Temple and Schur bounds for Cr₄ as a cubane

All 4 sites are Cr³⁺ (s = 3/2). H = Σ J Sᵢ·Sⱼ over 6 bonds (model values, cm⁻¹):
J = 8 on 3–4
J = 6 on 1–2, 1–3, 2–3, 2–4
J = 4 on 1–4
Bound E(S), the lowest energy of total spin S, and find the ground state's spin.

Bounds are rounded outwards (lower ones down, upper ones up), and the terms of Schur's sum are rounded up. Errors and differences come from the printed numbers.

With S(…) summing spins, H is H₀ = 4 S₁·S₄ + 6 S(1,4)·S₃ + 6 S(1,3,4)·S₂ plus V = 2 S₃·S₄. If S(1,4) and S(1,3,4) have spins a and b, H₀ has Kambe's levels ε = −a(a+1) + 3 S(S+1) − 37.5. Also 2 S₃·S₄ ≥ −2×(3/2)×(3/2 + 1) = −7.5.

By Weyl, a sector's nth level is at least its nth ε − 7.5; ρ is this bound for n = 2. Its first Kambe state has ⟨H⟩ = η ≥ E, where each bond of V adds J × projection factors × the dot product of the groups it joins. V's squared elements w to other states follow from 6j symbols, and only nonzero ones are listed. Temple gives E ≥ η − Σw/(ρ − η) if η < ρ. The Schur complement gives E ≥ L if L < ρ and Σ w/(ε − 7.5 − L) ≤ η − L.

S = 0, 4 multiplets: (a, b) = (3, 3/2) at ε = −49.5, (2, 3/2) at −43.5, (1, 3/2) at −39.5, (0, 3/2) at −37.5.
  η = −49.5 + 2×(1/2)×(−6) = −55.5, and ρ = −51.
  To (2, 3/2) at −43.5: w = 2²×63/80 = 3.15
  Temple: E ≥ −55.5 − 3.15/4.5 ≥ −56.200.
  Schur: L = −56.116 works, as 3.15/5.116 ≤ 0.6158 ≤ 0.616.

S = 1, 9 multiplets: (a, b) = (3, 3/2) at ε = −43.5, (3, 5/2) at −43.5, (2, 1/2) at −37.5, (2, 3/2) at −37.5, …
  η = −43.5 + 2×(1/2)×(−6) = −49.5. The lowest ε is degenerate, so Weyl's E ≥ −51 stands.

Diagonalization certifies −55.8624 ≤ E(0) ≤ −55.8623. Errors from that upper end, relative to η − E ≈ −55.5 + 55.8623 = 0.3623, with Schur and Ritz keeping the lowest Kambe states exactly:
  Weyl: ≥ −57 (314%)
  Temple: ≥ −56.200 (93%)
  1 state: ≥ −56.116 (70%), ≤ −55.5 (100%)
  2 states: ≥ −55.880 (4.9%), ≤ −55.837 (7.0%)
  3 states: ≥ −55.8638 (0.41%), ≤ −55.8605 (0.50%)
Second-order perturbation theory, −55.5 − 3.15/6 ≈ −56.025, is too low by 45% of η − E.

For other spins Weyl gives E(2) ≥ −39 from (3, 3/2), E(3) ≥ −21 from (3, 3/2), E(4) ≥ 3 from (3, 5/2), and no less for the rest. So S = 0 is lowest, by between −51 + 55.8623 = 4.8623 and −49.5 + 55.8624 = 6.3624 cm⁻¹.